A one-dimensional cluster A₂B₂ with contact forces

The real line holds two bosons A of mass 1 and two bosons B of mass 1. H = Σpᵢ²/2mᵢ + Σgᵢⱼδ(xᵢ − xⱼ) over six pairs (ħ = 1), where g(AA) = −1, g(AB) = −4 and g(BB) = 0. Is A₂B₂ stable, and where is the bottom E of its spectrum?

Decimal bounds, including those on the margin of stability, are rounded outwards (lower ones down, upper ones up). Percentages come from the printed bounds.

A pair of reduced mass μ has the cusp exp(−κ|x|), with κ = −μg: κ(AA) = 1 × 1/2 = 1/2, κ(AB) = 4 × 1/2 = 2 and κ(BB) = 0 × 1/2 = 0. So A₂ is bound at −½ × 1/2 × 1 = −1/4 and AB is bound at −½ × 2 × 4 = −4.

Hall–Post: the internal kinetic energy is the sum of the pairs' relative ones with weights (mᵢ + mⱼ)/4, and each weight divides that pair's energy. That gives E ≥ −(1/4)/(1/2) − 4 × 4/(1/2) = −65/2 = −32.5000.

Barta: E is at least the least Hψ/ψ of any positive ψ. The product ψ of the six cusps cancels every δ, and decays in each gap at the rate a = Σκ of the pairs spanning it. With vᵢ = −∂ᵢ ln ψ/mᵢ, the four orderings up to reflection have
ordering | a | v | Hψ/ψ = −Σ½mv² | probability
AABB | 9/2, 8, 4 | −9/2, −7/2, 4, 4 | −81/8 − 49/8 − 8 − 8 = −129/4 | 81/370
ABAB | 9/2, 9/2, 4 | −9/2, 0, 1/2, 4 | −81/8 − 1/8 − 8 = −73/4 | 72/185
ABBA | 9/2, 9/2, 9/2 | −9/2, 0, 0, 9/2 | −81/8 − 81/8 = −81/4 | 32/185
BAAB | 4, 9/2, 4 | −4, −1/2, 1/2, 4 | −8 − 1/8 − 1/8 − 8 = −65/4 | 81/370
The least value, in AABB, proves E ≥ −129/4 = −32.2500. The probabilities go as 1/Πa, halved for ABBA and BAAB with no separate mirror image, and averaging gives E ≤ −3141/148 ≤ −21.2229.

The v need not be a gradient. Squaring ∂ᵢ + mᵢvᵢ proves E ≥ −max Σ½mv² whenever the separation speeds of two neighbours, before and after their exchange, add up to at least −2g: 2 for AA, 8 for AB and 0 for BB. The optimum rounds to this, with v reversed and negated in mirror images.
ordering | v | Σ½mv²
AABB | −3.78, −2.78, 3.28, 3.28 | 21.7668
ABAB | −4.7, −0.84, 1.1, 4.43 | 21.81525
ABBA | −4.67, 0, 0, 4.67 | 21.8089
BAAB | −4.64, −0.5, 0.5, 4.64 | 21.7796
In ABAB, for instance, AB has 3.86 + 4.14 = 8 with BAAB, BA has 1.94 + 6.06 = 8 with AABB and AB has 3.33 + 4.67 = 8 with ABBA. Hence E ≥ −21.81525.

For an upper bound, let the rate in a gap depend freely on the two groups that it separates: a = 4.5 for A–AB₂, 4.2 for B–A₂B, 7.4 for A₂–B₂ and 4.9 for AB–AB.
ordering | probability | v | Σ½mv² | contacts Σga
AABB | 0.2485 | −4.5, −2.9, 3.2, 4.2 | 28.27 | −4.5 − 29.6 = −34.1
ABAB | 0.3753 | −4.5, −0.4, 0.7, 4.2 | 19.27 | −18 − 19.6 − 16.8 = −54.4
ABBA | 0.1751 | −4.5, −0.4, 0.4, 4.5 | 20.41 | −18 − 18 = −36
BAAB | 0.2011 | −4.2, −0.7, 0.7, 4.2 | 18.13 | −16.8 − 4.9 − 16.8 = −38.5
The unrounded entries give E ≤ −21.4589, and sums of 3, 8 and 24 such functions, with identical particles told apart and then symmetrized, give −21.5144, −21.5799 and −21.5950 (1.3 s).

Against E ≤ −21.5950, relative gaps are 50% for Hall–Post, 49% for Barta and 0.92% for the unrounded v, whose bound is −21.7934 (9 ms). Uncertified, the optimum's multipliers (and the trial state) give probability 0.354 (0.375) to ABAB, 0.298 (0.270) to AABB and 0.179 (0.188) to BAAB, the trial state's three likeliest orderings, while ⟨δ⟩ is 2.05 (2.09) for AA, 2.60 (2.57) for AB and 1.76 (1.86) for BB.

The same bound on the fragments gives thresholds of at least −9.8386 for B + A₂B, at least −8.5744 for A + AB₂, −8 for AB + AB and −1/4 for A₂ + B₂. So A₂B₂ is stable, by at least 11.7564, or about 54% of |E|.